Local-energy lower bounds in the S sector of charges −3, −2, +4 with masses 1, 1, 2

Particles 1, 2 and 3 have charges −3, −2, +4 and masses 1, 1, 2, and move in continuous space. With ħ = 1,
H = p₁²/2 + p₂²/2 + p₃²/4 − 12/r₁ − 8/r₂ + 6/r₁₂,
where r₁ and r₂ are measured from particle 3 and p₃ = −p₁ − p₂.
The S sector has L = 0 and even parity. Its continuum starts at E∞ = −48, the 1s energy of the pair (1, 3), whose reduced mass is 2/3. Bound the bottom E₁ of its spectrum from below without knowing any higher level, with gaps relative to the binding energy B = E∞ − E₁.

Bounds and the final range are rounded outwards (lower ends down, upper ends up). Gaps come from the printed numbers.

Barta's inequality. Take φ = exp(−S), which needn't be normalizable. Writing ψ = φf gives ⟨H⟩ = ∫ |φ|² Σᵢ|∇ᵢf|²/(2mᵢ) + ⟨Hφ/φ⟩, so E₁ is at least the infimum of the local energy Hφ/φ = V + Σᵢ(ΔᵢS − |∇ᵢS|²)/(2mᵢ). The poles of the potential V cancel if S's slope in each distance is exactly that pair's reduced mass times its attraction, here (2/3) × 12, (2/3) × 8 and −0.5 × 6. That gives S₀ = 8r₁ + (16/3)r₂ − 3r₁₂ and, with θᵢ the angle at particle i,
Hφ/φ = −235/3 + 24 cos θ₁ + 16 cos θ₂ − (64/3) cos θ₃.
This is least on a straight line, since a stationary triangle would need all three cosines' coefficients to share a strict sign. With particle 1, 2 or 3 in the middle it is −323/3, −275/3 or −17, so E₁ ≥ −323/3. Dropping the repulsion and p₃² gives −104, which is better. From above, 126 Hylleraas terms give E₁ ≤ −50.408, which sets the scale B ≈ 2.408.

Cubic corrections. Take S = S₀ + P/(ℓ² + r₁² + r₂²) with ℓ = 0.3, where the cubic P leaves those slopes unchanged wherever two particles meet. Hφ/φ is concave in P, so the best P solves a convex problem. Its terms were dropped one at a time, always the one least missed on a sample of triangles. The table admits them in the reverse order, and gives the best bound so far:
term added | E₁ ≥ | gap/B
r₁₂² | −323/3 | 24
r₂(r₁² − r₁₂²) | −91.8 | 17
r₁³ | −79.3 | 12
r₂³ | −74.1 | 9.8
[r₁r₂(r₁ + r₂ − r₁₂) + r₁₂(r₁² + r₂²)/2] | −74.1 | 9.8
r₁₂³ | −73.6 | 9.6
r₁(r₂² − r₁₂²) | −66.3 | 6.6
r₁² | −65.2 | 6.1
r₂² | −63.6 | 5.5
r₁₂(r₁² − r₂²) | −63.5 | 5.4
With all the terms, ℓ = 0.1 gives −68, ℓ = 0.8 gives −69.3 and ℓ = 2 gives −83.9.

Certificates. Clearing denominators turns Hφ/φ − E into a polynomial of degree 11, and its Bernstein coefficients are checked to be nonnegative on boxes of size and shape that cover all triangles, however large. With P's coefficients rounded, which can cost a little,
P = 0.73r₁₂² − 2.2r₂(r₁² − r₁₂²) proves E₁ ≥ −91.8;
P = 0.68r₁₂² − 2r₁³ − 0.72r₂³ − 1.2r₂(r₁² − r₁₂²) proves E₁ ≥ −74.4;
P = 0.554r₁² + 0.454r₂² + 0.504r₁₂² − 3.97r₁³ − 2.62r₂³ − 1.5r₁₂³ − 2.31r₁(r₂² − r₁₂²) − 3.04r₂(r₁² − r₁₂²) + 2.99[r₁r₂(r₁ + r₂ − r₁₂) + r₁₂(r₁² + r₂²)/2] proves E₁ ≥ −63.7. On a few triangles, the local energy of S₀ compares as follows with that for the last P, whose three parts use the unrounded slopes:
r₁, r₂, r₁₂ | Hφ/φ for S₀ | S's three slopes | V | terms linear in S | quadratic term | Hφ/φ
0.1, 0.2, 0.3 | −17 | 8.08, 5.41, −0.0304 | −140 | 152 | −49 | −37
0.1, 0.5, 0.6 | −17 | 8.06, 2.83, 0.786 | −126.0 | 126.1 | −52.5 | −52.4
0.2, 0.1, 0.1 | −92 | 6.47, 5.54, −1.40 | −80 | 103 | −73 | −50
0.2, 0.3, 0.4 | −43 | 6.72, 4.21, 0.624 | −72 | 58 | −49 | −63
0.2, 1, 1 | −62 | 7.84, 2.00, 0.955 | −62.0 | 60.8 | −53.4 | −54.6
0.3, 0.4, 0.5 | −51 | 5.80, 3.76, 0.832 | −48 | 33 | −42 | −57
0.5, 0.2, 0.4 | −75 | 3.78, 5.72, 0.232 | −49 | 54 | −43 | −38
0.6, 0.8, 1 | −51 | 5.17, 3.39, 0.857 | −24.0 | 13.6 | −34.4 | −44.8

What holds the cubic bound down at ℓ = 0.3. The dual optimum (uncertified) is a distribution over the triangles where Hφ/φ is least. Each row merges nearby triangles and shows the heaviest:
weight | r₁, r₂, r₁₂
54% | 0.194, 0.328, 0.439
16% | 0.115, 0.115, ≈ 0 (flat)
12% | infinitely large, as 1.00 : 1.00 : ≈ 0 (flat)
10% | infinitely large, as ≈ 0 : 1.00 : 1.00 (flat)
4% | ≈ 0, 0.278, 0.278 (flat)
4% | 0.229, ≈ 0, 0.229 (flat)
< 1% | all others

Higher degrees. Take S = S₀ + P/(ℓ² + r₁² + r₂²)ⁿ, with P of degree 2n + 1 and ℓ from a coarse scan:
n | coefficients | ℓ | E₁ ≥ | gap/B | seconds
1 | 10 | 0.3 | −63.5 | 5.4 | 1
2 | 40 | 0.3 | −52.05 | 0.68 | 9
3 | 98 | 0.2 | −50.73 | 0.13 | 50
So −50.73 ≤ E₁ ≤ −50.408. The binding energy lies between 2.408 and 2.730.